Moments of a positive wave function for a sextic potential in three dimensions

(a) A particle in three dimensions has H = −∇² + V with V = r⁶ + 4r⁴ + 2r² (ħ²/2m = 1). E₀ is its lowest energy. Enclose E₀ by the method of Handy and Bessis, with no trial state.
(b) E₀ is its lowest energy with angular momentum ℓ = 1. The rest is as in (a).
(c) E₀ is its lowest energy with angular momentum ℓ = 3. The rest is as in (a).

Bounds are rounded outwards (lower ones down, upper ones up). Gaps and percentages come from the rounded numbers as printed.

(a) The ground state has no node, so work among radial states. Here ∇²ψ = ψ″ + 2ψ′/r, with weight r².

The lowest eigenfunction ψ is positive, so μₙ = (r²ⁿ e^(−r⁴/4 − r²), ψ) are moments of a positive measure; set μ₀ = 1. Moving H onto the test function gives Eμₙ = (H(r²ⁿ e^(−r⁴/4 − r²)), ψ), which fixes each next moment.

Eμ₀ = 6μ₀ + 3μ₁ gives μ₁ = (E − 6)/3. Now μ₁ ≥ 0, that is E ≥ 6.

Eμ₁ = −6μ₀ + 14μ₁ + 7μ₂ gives μ₂ = (E² − 20E + 102)/21. By Cauchy–Schwarz, μ₀μ₂ − μ₁² ≥ 0, that is −2E² + 12E + 27 ≥ 0. Its real zeros are near −1.74 and 7.7434. It is negative for E ≥ 7.75, so E₀ < 7.75.

Eμ₂ = −20μ₁ + 22μ₂ + 11μ₃ gives μ₃ = (E³ − 42E² + 682E − 3084)/231. By Cauchy–Schwarz, μ₁μ₃ − μ₂² ≥ 0, that is −2E⁴ + 52E³ − 53E² − 2676E + 7542 ≥ 0. Its real zeros are near −7.12, 3.16, 7.44746 and 22.5. It is negative on [6, 7.447], so E₀ > 7.447.

Eμ₃ = −42μ₂ + 30μ₃ + 15μ₄ gives μ₄ = (E⁴ − 72E³ + 2404E² − 32784E + 139644)/3465. By Cauchy–Schwarz, μ₂μ₄ − μ₃² ≥ 0, that is −2E⁶ + 124E⁵ − 1757E⁴ − 9224E³ + 291576E² − 2203344E + 7007364 ≥ 0. Its real zeros are near −13.0, 7.52871, 21.6 and 37.6. It is negative on [7.529, 7.75], so E₀ < 7.529.

So 7.447 ≤ E₀ ≤ 7.529, a gap of 1.1% of the zero-point energy. Numerically (uncertified) E₀ ≈ 7.5083. On the same scale the lower bounds 6.000 and 7.447 miss it by 20% and 0.82%, and the upper bounds 7.750 and 7.529 by 3.2% and 0.28%.

(b) Writing ψ = rYf(r), with Y a spherical harmonic, makes f a radial function in 5 dimensions, with ∇²f = f″ + 4f′/r and weight r⁴.

The lowest eigenfunction f is positive, so μₙ = (r²ⁿ e^(−r⁴/4 − r²), f) are moments of a positive measure; set μ₀ = 1. Moving H onto the test function gives Eμₙ = (H(r²ⁿ e^(−r⁴/4 − r²)), f), which fixes each next moment.

Eμ₀ = 10μ₀ + 5μ₁ gives μ₁ = (E − 10)/5. Now μ₁ ≥ 0, that is E ≥ 10.

Eμ₁ = −10μ₀ + 18μ₁ + 9μ₂ gives μ₂ = (E² − 28E + 230)/45. By Cauchy–Schwarz, μ₀μ₂ − μ₁² ≥ 0, that is −2E² + 20E + 125 ≥ 0. Its real zeros are near −4.35 and 14.3541. It is negative for E ≥ 14.36, so E₀ < 14.36.

Eμ₂ = −28μ₁ + 26μ₂ + 13μ₃ gives μ₃ = (E³ − 54E² + 1210E − 8500)/585. By Cauchy–Schwarz, μ₁μ₃ − μ₂² ≥ 0, that is −2E⁴ + 76E³ − 211E² − 8980E + 38650 ≥ 0. Its real zeros are near −10.4, 4.51, 13.5658 and 30.3. It is negative on [10, 13.56], so E₀ > 13.56.

So 13.56 ≤ E₀ ≤ 14.36, a gap of 5.8% of the height above the bottom of the well. Numerically (uncertified) E₀ ≈ 13.788. On the same scale the lower bounds 10.00 and 13.56 miss it by 27% and 1.7%, and the upper by 4.1%.

(c) Writing ψ = r³Yf(r), with Y a spherical harmonic, makes f a radial function in 9 dimensions, with ∇²f = f″ + 8f′/r and weight r⁸.

Eμ₀ = 18μ₀ + 9μ₁ gives μ₁ = (E − 18)/9. Now μ₁ ≥ 0, that is E ≥ 18.

Eμ₁ = −18μ₀ + 26μ₁ + 13μ₂ gives μ₂ = (E² − 44E + 630)/117. By Cauchy–Schwarz, μ₀μ₂ − μ₁² ≥ 0, that is −2E² + 36E + 729 ≥ 0. Its real zeros are near −12.1 and 30.107. It is negative for E ≥ 30.2, so E₀ < 30.2.

Eμ₂ = −44μ₁ + 34μ₂ + 17μ₃ gives μ₃ = (E³ − 78E² + 2698E − 31716)/1989. By Cauchy–Schwarz, μ₁μ₃ − μ₂² ≥ 0, that is −2E⁴ + 124E³ − 503E² − 50580E + 337122 ≥ 0. Its real zeros are near −19.0, 6.91, 27.479 and 46.6. It is negative on [18, 27.4], so E₀ > 27.4.

So 27.40 ≤ E₀ ≤ 30.20, a gap of 9.8% of the height above the bottom of the well. Numerically (uncertified) E₀ ≈ 28.588. On the same scale the lower bounds 18.00 and 27.40 miss it by 37% and 4.2%, and the upper by 5.6%.